# Ruling out fractional charges with products of consecutive integers: H₆⁻ as a pentagonal pyramid with edges of 0.80 Å

H₆⁻, as a pentagonal pyramid (apex last) with edges of 0.80 Å. We keep all 7 electrons, in 6 atom-centred combinations of ROHF/STO-6G orbitals of the quartet. They are 1 = s(H1), 2 = s(H2), 3 = s(H3), 4 = s(H4), 5 = s(H5), 6 = s(H6). Only h_pp and the Coulomb integrals (pp|qq) are kept, with the mean field of the other repulsion integrals included in h.

H = Σ h_pq E_pq + ½ Σ (pq|rs) (E_pq E_rs − δ_qr E_ps), where E_pq = a†_p↑ a_q↑ + a†_p↓ a_q↓. It is defined by these rounded integrals, in units of 5 millihartree, with h_pq = h_qp and (pq|rs) = (qp|rs) = (rs|pq). Any others are zero.
h11 = −511, h22 = −511, h33 = −514, h44 = −513, h55 = −514, h66 = −596
(11|11) = 190, (11|22) = 103, (11|33) = 68, (11|44) = 68, (11|55) = 103, (11|66) = 100, (22|22) = 190, (22|33) = 103, (22|44) = 68, (22|55) = 68, (22|66) = 100, (33|33) = 190, (33|44) = 103, (33|55) = 68, (33|66) = 100, (44|44) = 190, (44|55) = 103, (44|66) = 100, (55|55) = 190, (55|66) = 100, (66|66) = 203

Proved bounds with decimals are rounded down, and the gaps between bounds come from the printed numbers. Means, estimates and other approximate numbers below are rounded one at a time, so a list of them can miss its exact total in the last digit, and one that shows as zero may just be small. The bounds and gains that are used to compare choices come from unrounded coefficients, so a proof with rounded ones can differ from them. Choices that are combined are tuned again together, so their gains do not simply add.

With no hopping, H depends only on the occupations n_p, which are 0, 1 or 2 and add up to 7:
H = Σ h_pp n_p + ½ Σ (pp|pp) n_p (n_p − 1) + Σ_{p<q} (pp|qq) n_p n_q.
Its lowest value E belongs to the best way of assigning whole electrons to the atoms' orbitals. Finding that is hard in general, and a lower bound that is to stay tight as a real molecule's bonds are pulled apart has to solve a problem of this type. The aim is to prove which assignment is best without listing them all.

## Letting the occupations be any real numbers

Eliminate n6 with the total, and complete the square in each of the others. The weights are all positive, and the constant that is left gives E ≥ −1729.38. All the squares vanish when every orbital has the same potential, as in electronegativity equalization, which happens at
n ≈ (1.14, 1.14, 1.17, 1.15, 1.17, 1.23).

## A good assignment

Rounding these so as to keep their total gives the occupations 111112, with the energy −1697. Now try moving one electron at a time.
From 111112, the best moves change the energy by 14 for 6 → 1, 11 for 6 → 3, 12 for 6 → 4 and 11 for 6 → 5. None of them lowers it, so E ≤ −1697.

## Using that they are integers

Any sum q of occupations, with signs, is an integer, so (q − k)(q − k − 1) ≥ 0 for every integer k. Products of any two of the n_p and 2 − n_p are nonnegative too. We may subtract positive multiples of these from H, so long as its quadratic part stays positive, and complete the squares again. A product can help only if it is negative where the bound is now reached. And if the proof is to be exact, the product must be zero for the best assignment.

So in each round we use the unrounded occupations to evaluate (q − k)(q − k − 1) for every short sum q, with the k that makes it lowest, and every product of two of the n_p and 2 − n_p. Each table below has up to ten of the negative ones, picked to favour those that are short, strongly negative, and zero for our assignment. Rounding their tuned multiples can make the quadratic part negative, so we try five choices of safety margin and number of decimals, and keep the first whose bound rounds up to the highest integer.

## Round 1

With sums of up to four occupations, there are 302 products to choose from.

| product | its value there | gain, if it alone is added (computed) |
| --- | --- | --- |
| (n1 − 1)(n1 − 2) | −0.12 | 1.1 |
| (n2 − 1)(n2 − 2) | −0.12 | 1.1 |
| (n3 − 1)(n3 − 2) | −0.14 | 1.6 |
| (n4 − 1)(n4 − 2) | −0.13 | 1.2 |
| (n5 − 1)(n5 − 2) | −0.14 | 1.6 |
| (n6 − 1)(n6 − 2) | −0.18 | 2.9 |
| (n1 + n6 − 2)(n1 + n6 − 3) | −0.23 | 4.7 |
| (n3 + n6 − 2)(n3 + n6 − 3) | −0.24 | 5.5 |
| (n4 + n6 − 2)(n4 + n6 − 3) | −0.24 | 4.8 |
| (n5 + n6 − 2)(n5 + n6 − 3) | −0.24 | 5.5 |

Each of these is zero for 111112.

Tuning all the multiples together, and leaving out those that add little, subtract
32(n1 − 1)(n1 − 2) + 32(n2 − 1)(n2 − 2) + 34(n3 − 1)(n3 − 2) + 30(n4 − 1)(n4 − 2) + 34(n5 − 1)(n5 − 2) + 44(n6 − 1)(n6 − 2)
Completing the squares exactly then gives E ≥ −1700.60.

## Round 2

With the best multiples the quadratic part becomes flat in some directions, so the bound is now reached on a whole line or plane, and what matters is a product's mean over a distribution there. The distribution that the products so far can't rule out has means and variances of about
(1.17, 1.17, 1.24, 1.17, 1.24, 1.01) and (0.14, 0.14, 0.18, 0.14, 0.18, 0.01).

| product | its mean there | gain, if it alone is added (computed) |
| --- | --- | --- |
| (n1 + n2 − 2)(n1 + n2 − 3) | −0.17 | 0.7 |
| (n1 + n5 − 2)(n1 + n5 − 3) | −0.17 | 0.6 |
| (n2 + n3 − 2)(n2 + n3 − 3) | −0.17 | 0.6 |
| (n3 + n4 − 2)(n3 + n4 − 3) | −0.19 | 0.8 |
| (n4 + n5 − 2)(n4 + n5 − 3) | −0.19 | 0.8 |
| (n1 + n2 + n3 − 3)(n1 + n2 + n3 − 4) | −0.17 | 0.5 |
| (n1 + n4 + n5 − 3)(n1 + n4 + n5 − 4) | −0.21 | 0.7 |
| (n1 + n5 + n6 − 3)(n1 + n5 + n6 − 4) | −0.21 | 0.7 |
| (n2 + n3 + n4 − 3)(n2 + n3 + n4 − 4) | −0.21 | 0.7 |
| (n2 + n3 + n6 − 3)(n2 + n3 + n6 − 4) | −0.21 | 0.7 |

Each of these is zero for 111112.

Tuning all the multiples together, and leaving out those that add little, subtract in all
34(n6 − 1)(n6 − 2) + 22(n1 + n2 − 2)(n1 + n2 − 3) + 26(n1 + n5 − 2)(n1 + n5 − 3) + 26(n2 + n3 − 2)(n2 + n3 − 3) + 25(n3 + n4 − 2)(n3 + n4 − 3) + 25(n4 + n5 − 2)(n4 + n5 − 3)
Completing the squares exactly then gives E ≥ −1697.09.

## Result

Every assignment has an integer energy, so the bound can be rounded up. That proves that E = −1697 exactly for this Hamiltonian, and that no assignment is better than 111112. Letting the occupations be any real numbers made the first bound too low by about 162 millihartree.

# The same method for H₆⁻ as a pentagonal pyramid with edges of 1.20 Å

H₆⁻, as a pentagonal pyramid (apex last) with edges of 1.20 Å. We keep all 7 electrons, in 6 atom-centred combinations of ROHF/STO-6G orbitals of the quartet. They are 1 = s(H1), 2 = s(H2), 3 = s(H3), 4 = s(H4), 5 = s(H5), 6 = s(H6). Only h_pp and the Coulomb integrals (pp|qq) are kept, with the mean field of the other repulsion integrals included in h.

H = Σ h_pq E_pq + ½ Σ (pq|rs) (E_pq E_rs − δ_qr E_ps), where E_pq = a†_p↑ a_q↑ + a†_p↓ a_q↓. It is defined by these rounded integrals, in units of 5 millihartree, with h_pq = h_qp and (pq|rs) = (qp|rs) = (rs|pq). Any others are zero.
h11 = −427, h22 = −427, h33 = −427, h44 = −426, h55 = −427, h66 = −482
(11|11) = 173, (11|22) = 80, (11|33) = 51, (11|44) = 51, (11|55) = 80, (11|66) = 79, (22|22) = 173, (22|33) = 80, (22|44) = 51, (22|55) = 51, (22|66) = 79, (33|33) = 172, (33|44) = 80, (33|55) = 51, (33|66) = 79, (44|44) = 172, (44|55) = 80, (44|66) = 79, (55|55) = 172, (55|66) = 79, (66|66) = 180

With no hopping, H depends only on the occupations n_p, which are 0, 1 or 2 and add up to 7:
H = Σ h_pp n_p + ½ Σ (pp|pp) n_p (n_p − 1) + Σ_{p<q} (pp|qq) n_p n_q.
Its lowest value E belongs to the best way of assigning whole electrons to the atoms' orbitals.

## Letting the occupations be any real numbers

Eliminate n6 with the total, and complete the square in each of the others. The weights are all positive, and the constant that is left gives E ≥ −1522.30. All the squares vanish when every orbital has the same potential, as in electronegativity equalization, which happens at
n ≈ (1.19, 1.19, 1.20, 1.18, 1.20, 1.05).

## A good assignment

Rounding these so as to keep their total gives the occupations 112111, with the energy −1480. Now try moving one electron at a time.
From 112111, the best moves change the energy by 1 for 3 → 1, 1 for 3 → 2, 1 for 3 → 4 and 0 for 3 → 5. None of them lowers it, so E ≤ −1480.

## Round 1

With sums of up to four occupations, there are 302 products to choose from.

| product | its value there | gain, if it alone is added (computed) |
| --- | --- | --- |
| (n1 − 1)(n1 − 2) | −0.15 | 2.1 |
| (n2 − 1)(n2 − 2) | −0.15 | 2.1 |
| (n3 − 1)(n3 − 2) | −0.16 | 2.2 |
| (n4 − 1)(n4 − 2) | −0.15 | 1.9 |
| (n5 − 1)(n5 − 2) | −0.16 | 2.2 |
| (n1 + n3 − 2)(n1 + n3 − 3) | −0.24 | 4.4 |
| (n1 + n5 − 2)(n1 + n5 − 3) | −0.24 | 6.7 |
| (n2 + n3 − 2)(n2 + n3 − 3) | −0.24 | 6.7 |
| (n2 + n5 − 2)(n2 + n5 − 3) | −0.24 | 4.4 |
| (n3 + n5 − 2)(n3 + n5 − 3) | −0.24 | 4.6 |

Each of these is zero for 112111.

Tuning all the multiples together, and leaving out those that add little, subtract
31.5(n1 − 1)(n1 − 2) + 31.5(n2 − 1)(n2 − 2) + 29.8(n3 − 1)(n3 − 2) + 37(n4 − 1)(n4 − 2) + 29.8(n5 − 1)(n5 − 2) + 14.9(n1 + n5 − 2)(n1 + n5 − 3) + 14.9(n2 + n3 − 2)(n2 + n3 − 3)
Completing the squares exactly then gives E ≥ −1493.67.

## Round 2

With the best multiples the quadratic part becomes flat in some directions, so the bound is now reached on a whole line or plane, and what matters is a product's mean over a distribution there. The distribution that the products so far can't rule out has means and variances of about
(1.13, 1.13, 1.09, 1.24, 1.09, 1.32) and (0.11, 0.11, 0.08, 0.18, 0.08, 0.00).

| product | its mean there | gain, if it alone is added (computed) |
| --- | --- | --- |
| (n6 − 1)(n6 − 2) | −0.22 | 4.3 |
| (n1 + n2 − 2)(n1 + n2 − 3) | −0.18 | 2.3 |
| (n3 + n4 − 2)(n3 + n4 − 3) | −0.20 | 1.9 |
| (n3 + n6 − 2)(n3 + n6 − 3) | −0.18 | 1.8 |
| (n4 + n5 − 2)(n4 + n5 − 3) | −0.20 | 1.9 |
| (n5 + n6 − 2)(n5 + n6 − 3) | −0.18 | 1.8 |
| (n1 + n2 + n3 − 3)(n1 + n2 + n3 − 4) | −0.19 | 2.0 |
| (n1 + n2 + n6 − 3)(n1 + n2 + n6 − 4) | −0.22 | 3.5 |
| (n3 + n4 + n5 − 3)(n3 + n4 + n5 − 4) | −0.22 | 3.5 |
| (n3 + n6 − n5 − 1)(n3 + n6 − n5 − 2) | −0.22 | 0.8 |

Each of these is zero for 112111.

Tuning all the multiples together, and leaving out those that add little, subtract in all
30(n1 − 1)(n1 − 2) + 30(n2 − 1)(n2 − 2) + 18(n3 − 1)(n3 − 2) + 30(n4 − 1)(n4 − 2) + 30(n5 − 1)(n5 − 2) + 16(n1 + n5 − 2)(n1 + n5 − 3) + 13(n2 + n3 − 2)(n2 + n3 − 3) + 14(n6 − 1)(n6 − 2) + 14(n3 + n4 − 2)(n3 + n4 − 3) + 14(n3 + n6 − 2)(n3 + n6 − 3) + 15(n1 + n2 + n3 − 3)(n1 + n2 + n3 − 4) + 15(n3 + n4 + n5 − 3)(n3 + n4 + n5 − 4)
Completing the squares exactly then gives E ≥ −1480.43.

## Result

Every assignment has an integer energy, so the bound can be rounded up. That proves that E = −1480 exactly for this Hamiltonian, and that no assignment is better than 112111. Letting the occupations be any real numbers made the first bound too low by about 212 millihartree.

# The same method for H₆⁻ as a pentagonal pyramid with edges of 2.20 Å

H₆⁻, as a pentagonal pyramid (apex last) with edges of 2.20 Å. We keep all 7 electrons, in 6 atom-centred combinations of ROHF/STO-6G orbitals of the quartet. They are 1 = s(H1), 2 = s(H2), 3 = s(H3), 4 = s(H4), 5 = s(H5), 6 = s(H6). Only h_pp and the Coulomb integrals (pp|qq) are kept, with the mean field of the other repulsion integrals included in h.

H = Σ h_pq E_pq + ½ Σ (pq|rs) (E_pq E_rs − δ_qr E_ps), where E_pq = a†_p↑ a_q↑ + a†_p↓ a_q↓. It is defined by these rounded integrals, in units of 5 millihartree, with h_pq = h_qp and (pq|rs) = (qp|rs) = (rs|pq). Any others are zero.
h11 = −297, h22 = −297, h33 = −297, h44 = −297, h55 = −297, h66 = −332
(11|11) = 157, (11|22) = 48, (11|33) = 30, (11|44) = 30, (11|55) = 48, (11|66) = 48, (22|22) = 157, (22|33) = 48, (22|44) = 30, (22|55) = 30, (22|66) = 48, (33|33) = 157, (33|44) = 48, (33|55) = 30, (33|66) = 48, (44|44) = 157, (44|55) = 48, (44|66) = 48, (55|55) = 157, (55|66) = 48, (66|66) = 158

With no hopping, H depends only on the occupations n_p, which are 0, 1 or 2 and add up to 7:
H = Σ h_pp n_p + ½ Σ (pp|pp) n_p (n_p − 1) + Σ_{p<q} (pp|qq) n_p n_q.
Its lowest value E belongs to the best way of assigning whole electrons to the atoms' orbitals.

## Letting the occupations be any real numbers

Eliminate n6 with the total, and complete the square in each of the others. The weights are all positive, and the constant that is left gives E ≥ −1170.89. All the squares vanish when every orbital has the same potential, as in electronegativity equalization, which happens at
n ≈ (1.18, 1.18, 1.18, 1.18, 1.18, 1.11).

## A good assignment

Rounding these so as to keep their total gives the occupations 211111, with the energy −1123. Now try moving one electron at a time.
From 211111, the best moves change the energy by 0 for 1 → 2, 0 for 1 → 3, 0 for 1 → 4 and 0 for 1 → 5. None of them lowers it, so E ≤ −1123.

## Round 1

With sums of up to four occupations, there are 302 products to choose from.

| product | its value there | gain, if it alone is added (computed) |
| --- | --- | --- |
| (n1 − 1)(n1 − 2) | −0.15 | 2.2 |
| (n2 − 1)(n2 − 2) | −0.15 | 2.2 |
| (n3 − 1)(n3 − 2) | −0.15 | 2.2 |
| (n4 − 1)(n4 − 2) | −0.15 | 2.2 |
| (n5 − 1)(n5 − 2) | −0.15 | 2.2 |
| (n1 + n2 − 2)(n1 + n2 − 3) | −0.23 | 6.1 |
| (n1 + n3 − 2)(n1 + n3 − 3) | −0.23 | 4.9 |
| (n1 + n4 − 2)(n1 + n4 − 3) | −0.23 | 4.9 |
| (n1 + n5 − 2)(n1 + n5 − 3) | −0.23 | 6.1 |
| (n2 + n3 − 2)(n2 + n3 − 3) | −0.23 | 6.1 |

Each of these is zero for 211111.

Tuning all the multiples together, and leaving out those that add little, subtract
13.4(n2 − 1)(n2 − 2) + 32.5(n3 − 1)(n3 − 2) + 45.2(n4 − 1)(n4 − 2) + 32.5(n5 − 1)(n5 − 2) + 34.5(n1 + n2 − 2)(n1 + n2 − 3) + 24.5(n1 + n5 − 2)(n1 + n5 − 3) + 19.6(n2 + n3 − 2)(n2 + n3 − 3)
Completing the squares exactly then gives E ≥ −1138.49.

## Round 2

With the best multiples the quadratic part becomes flat in some directions, so the bound is now reached on a whole line or plane, and what matters is a product's mean over a distribution there. The distribution that the products so far can't rule out has means and variances of about
(1.25, 1.08, 1.01, 1.19, 1.10, 1.37) and (0.06, 0.08, 0.01, 0.15, 0.09, 0.02).

| product | its mean there | gain, if it alone is added (computed) |
| --- | --- | --- |
| (n1 − 1)(n1 − 2) | −0.13 | 1.4 |
| (n6 − 1)(n6 − 2) | −0.22 | 3.7 |
| (n1 + n3 − 2)(n1 + n3 − 3) | −0.16 | 0.7 |
| (n1 + n4 − 2)(n1 + n4 − 3) | −0.22 | 1.3 |
| (n1 + n6 − 2)(n1 + n6 − 3) | −0.22 | 3.2 |
| (n2 + n6 − 2)(n2 + n6 − 3) | −0.21 | 2.2 |
| (n3 + n6 − 2)(n3 + n6 − 3) | −0.20 | 1.2 |
| (n3 − n6 + 1)(n3 − n6) | −0.22 | 1.1 |
| (n5 + n6 − 2)(n5 + n6 − 3) | −0.17 | 0.5 |
| (n1 + n3 + n6 − 3)(n1 + n3 + n6 − 4) | −0.23 | 2.2 |

Each of these is zero for 211111.

Tuning all the multiples together, and leaving out those that add little, subtract in all
25.4(n2 − 1)(n2 − 2) + 36.2(n3 − 1)(n3 − 2) + 45.2(n4 − 1)(n4 − 2) + 43.4(n5 − 1)(n5 − 2) + 19.8(n1 + n2 − 2)(n1 + n2 − 3) + 10.8(n1 + n5 − 2)(n1 + n5 − 3) + 18(n2 + n3 − 2)(n2 + n3 − 3) + 34.4(n1 − 1)(n1 − 2) + 34.7(n6 − 1)(n6 − 2) + 9(n2 + n6 − 2)(n2 + n6 − 3) + 9(n1 + n3 + n6 − 3)(n1 + n3 + n6 − 4)
Completing the squares exactly then gives E ≥ −1125.48.

## Round 3

With the best multiples the quadratic part becomes flat in some directions, so the bound is now reached on a whole line or plane, and what matters is a product's mean over a distribution there. The distribution that the products so far can't rule out has means and variances of about
(1.00, 1.25, 1.25, 1.25, 1.25, 1.00) and (0.00, 0.19, 0.19, 0.19, 0.19, 0.00).

| product | its mean there | gain, if it alone is added (computed) |
| --- | --- | --- |
| (n2 + n5 − 2)(n2 + n5 − 3) | −0.25 | 0.4 |
| (n3 + n4 − 2)(n3 + n4 − 3) | −0.25 | 2.2 |
| (n1 + n2 + n5 − 3)(n1 + n2 + n5 − 4) | −0.25 | 0.4 |
| (n1 + n3 + n4 − 3)(n1 + n3 + n4 − 4) | −0.25 | 0.4 |
| (n2 + n5 + n6 − 3)(n2 + n5 + n6 − 4) | −0.25 | 0.4 |
| (n2 + n5 − n6 − 1)(n2 + n5 − n6 − 2) | −0.25 | 0.1 |
| (n3 + n4 + n6 − 3)(n3 + n4 + n6 − 4) | −0.25 | 0.4 |
| (n3 + n4 − n6 − 1)(n3 + n4 − n6 − 2) | −0.25 | 0.4 |
| (n1 + n2 + n5 + n6 − 4)(n1 + n2 + n5 + n6 − 5) | −0.25 | 2.2 |
| (n1 + n3 + n4 + n6 − 4)(n1 + n3 + n4 + n6 − 5) | −0.25 | 0.4 |

Each of these is zero for 211111.

Tuning all the multiples together, and leaving out those that add little, subtract in all
27(n2 − 1)(n2 − 2) + 36(n3 − 1)(n3 − 2) + 45(n4 − 1)(n4 − 2) + 45(n5 − 1)(n5 − 2) + 18(n1 + n2 − 2)(n1 + n2 − 3) + 9(n1 + n5 − 2)(n1 + n5 − 3) + 18(n2 + n3 − 2)(n2 + n3 − 3) + 36(n1 − 1)(n1 − 2) + 35(n6 − 1)(n6 − 2) + 9(n2 + n6 − 2)(n2 + n6 − 3) + 9(n1 + n3 + n6 − 3)(n1 + n3 + n6 − 4) + 9(n1 + n2 + n5 + n6 − 4)(n1 + n2 + n5 + n6 − 5)
Completing the squares exactly then gives E ≥ −1123.42.

## Result

Every assignment has an integer energy, so the bound can be rounded up. That proves that E = −1123 exactly for this Hamiltonian, and that no assignment is better than 211111. Letting the occupations be any real numbers made the first bound too low by about 239 millihartree.